Weighted Anderson clusters for the spin-(1, ½, ½) Heisenberg AB₂ chain

Each cell n ∈ ℤ has spins aₙ, bₙ and cₙ of lengths 1, ½ and ½ (ħ = 1), and

H = Σₙ [aₙ·bₙ + aₙ·cₙ + bₙ·aₙ₊₁ + cₙ·aₙ₊₁].

Bound the ground-state energy per cell, e, by sharing each coupling among its copies in a finite cluster, equally and then optimally.

Gaps and percentage ranges come from the printed, rounded bounds, and the ranges are rounded outwards (lower ends down, upper ends up).

If the translates of K add up to H, then e is at least K's lowest level. All bounds are verified and rounded outwards. On the consecutive sites a₁, b₁, c₁, a₂ (written a₁…a₂), equal shares give

K = a₁·b₁ + a₁·c₁ + b₁·a₂ + c₁·a₂.

For total spin 1, with a₁ + b₁ and a₁ + b₁ + c₁ of lengths (½, 0), (½, 1), (3/2, 1) or (3/2, 2), the matrix is [[−2, 2√2/3, 2/3, 0], [2√2/3, −1, −√2/2, √10/6], [2/3, −√2/2, −1/2, √5/6], [0, √10/6, √5/6, −1/2]]. The sectors of K begin at −2 for total spin 0 (2 multiplets), −3 for 1 (4), −1 for 2 (3) and 2 for 3 (1). So e ≥ −3.

On a₁…a₃, equal shares give

K = (1/2) (a₁·b₁ + a₂·b₂ + a₁·c₁ + a₂·c₂ + b₁·a₂ + b₂·a₃ + c₁·a₂ + c₂·a₃).

The lowest sectors of K begin at −2.642 for total spin 0 (13 multiplets), −2.9151 for 1 (30), −2.203 for 2 (29) and −1.187 for 3 (17). So e ≥ −2.916.

The lowest multiplet has ⟨a₁·b₁⟩ = −0.80 and ⟨a₂·b₂⟩ = −0.66; ⟨a₁·c₁⟩ = −0.80 and ⟨a₂·c₂⟩ = −0.66; ⟨b₁·a₂⟩ = −0.66 and ⟨b₂·a₃⟩ = −0.80; ⟨c₁·a₂⟩ = −0.66 and ⟨c₂·a₃⟩ = −0.80. To first order, moving part of a positive coupling to a copy with a higher mean raises the level. Optimizing and rounding gives

K = (1/3) a₁·b₁ + (2/3) a₂·b₂ + (1/3) a₁·c₁ + (2/3) a₂·c₂ + (2/3) b₁·a₂ + (1/3) b₂·a₃ + (2/3) c₁·a₂ + (1/3) c₂·a₃.

The lowest sectors of K begin at −2.694 for total spin 0, −2.8731 for 1, −2.356 for 2 and −1.613 for 3. So e ≥ −2.874.

Matrix-product states of bond dimension χ give e ≤ −2.493 (χ = 2), −2.746 (χ = 4), −2.798 (χ = 8) and −2.802 (χ = 16 to 48). For 11 of the 21 clusters tried, picked by their results, the table has the lower bound with equal shares, that level's total spin, and the bound with optimized shares. A gap is the distance to −2.802 as a fraction of |e| ≈ 2.802.

cluster | spins | states | equal shares | total spin | gap | optimized | gap | time
a₁…a₂ | 4 | 36 | −3 | 1 | 7.1% | −3 | 7.1% | 0.01 s
b₁…c₂ | 5 | 48 | −3 | 1 | 7.1% | −3 | 7.1% | 0.01 s
a₁…c₂ | 6 | 144 | −3 | 0 | 7.1% | −3 | 7.1% | 0.02 s
a₁…a₃ | 7 | 432 | −2.916 | 1 | 4.1% | −2.874 | 2.6% | 0.05 s
b₁…c₃ | 8 | 576 | −2.916 | 1 | 4.1% | −2.874 | 2.6% | 0.06 s
a₁…c₃ | 9 | 1728 | −2.908 | 0 | 3.8% | −2.873 | 2.5% | 0.2 s
b₁…a₄ | 9 | 1728 | −2.908 | 0 | 3.8% | −2.873 | 2.5% | 0.1 s
b₁…b₄ | 10 | 3456 | −2.944 | ½ | 5.1% | −2.859 | 2.0% | 0.2 s
c₁…c₄ | 10 | 3456 | −2.944 | ½ | 5.1% | −2.859 | 2.0% | 0.2 s
a₁…a₄ | 10 | 5184 | −2.879 | 1 | 2.7% | −2.836 | 1.2% | 0.2 s
a₁…b₄ | 11 | 10368 | −2.915 | ½ | 4.0% | −2.836 | 1.2% | 0.5 s

So −2.836 ≤ e ≤ −2.802. The lower bound comes from the row a₁…b₄, whose shares are listed below. Optimized, a₁…a₃ already beats the −2.879 of ten spins with equal shares. The cluster b₁…b₄, which cuts a₁·b₁, a₁·c₁ on the left and a₄·c₄, b₄·a₅ on the right, leaves an optimized gap of 0.057, which is 1.7 times the 0.034 of a₁…a₄, which cuts b₀·a₁, c₀·a₁ on the left and a₄·b₄, a₄·c₄ on the right. On b₁…a₄ optimizing gains 0.035. With the rest kept equal, reweighting aₙ·bₙ alone recovers under 0.1% of the unrounded gain; aₙ·cₙ alone, under 0.1%; bₙ·aₙ₊₁ alone, 20%; cₙ·aₙ₊₁ alone, 20% (separate gains need not add up).

On a₁…b₄, the rounded shares below, listed from left to right, prove e ≥ −2.836. At the optimum, some state of the lowest level gives all copies of a term one mean. The means are uncertified.

term | copies' means at equal shares | new shares | common mean at the optimum | trial state
aₙ·bₙ | −0.74, −0.64, −0.62, −0.93 | 0.15, 0.5, 0.35, 0 | −0.709 | −0.701
aₙ·cₙ | −0.81, −0.73, −0.71 | 0.15, 0.5, 0.35 | −0.709 | −0.701
bₙ·aₙ₊₁ | −0.72, −0.76, −0.79 | 0.35, 0.5, 0.15 | −0.709 | −0.701
cₙ·aₙ₊₁ | −0.64, −0.68, −0.70 | 0.35, 0.5, 0.15 | −0.709 | −0.701

The classical energy is −2, so fluctuations deepen it by 40.1 to 41.8%. Linear spin-wave theory gives −2.7268, above [−2.836, −2.802].

With coupling J on cₙ·aₙ₊₁, the cluster a₁…a₃ has these rounded best shares. The upper bounds use χ ≤ 16.

J | equal-share bound | shares of aₙ·bₙ | aₙ·cₙ | bₙ·aₙ₊₁ | cₙ·aₙ₊₁ | e ≥ | e ≤
0.25 | −2.465 | 0.4, 0.6 | 0.2, 0.8 | 0.7, 0.3 | 0.2, 0.05 | −2.431 | −2.368
0.5 | −2.590 | 0.5, 0.5 | 0.25, 0.75 | 0.75, 0.25 | 0.25, 0.25 | −2.556 | −2.490
1.5 | −3.307 | 0.3, 0.7 | 0.4, 0.6 | 0.7, 0.3 | 1, 0.5 | −3.262 | −3.181
2 | −3.736 | 0.3, 0.7 | 0.4, 0.6 | 0.6, 0.4 | 1.4, 0.6 | −3.689 | −3.599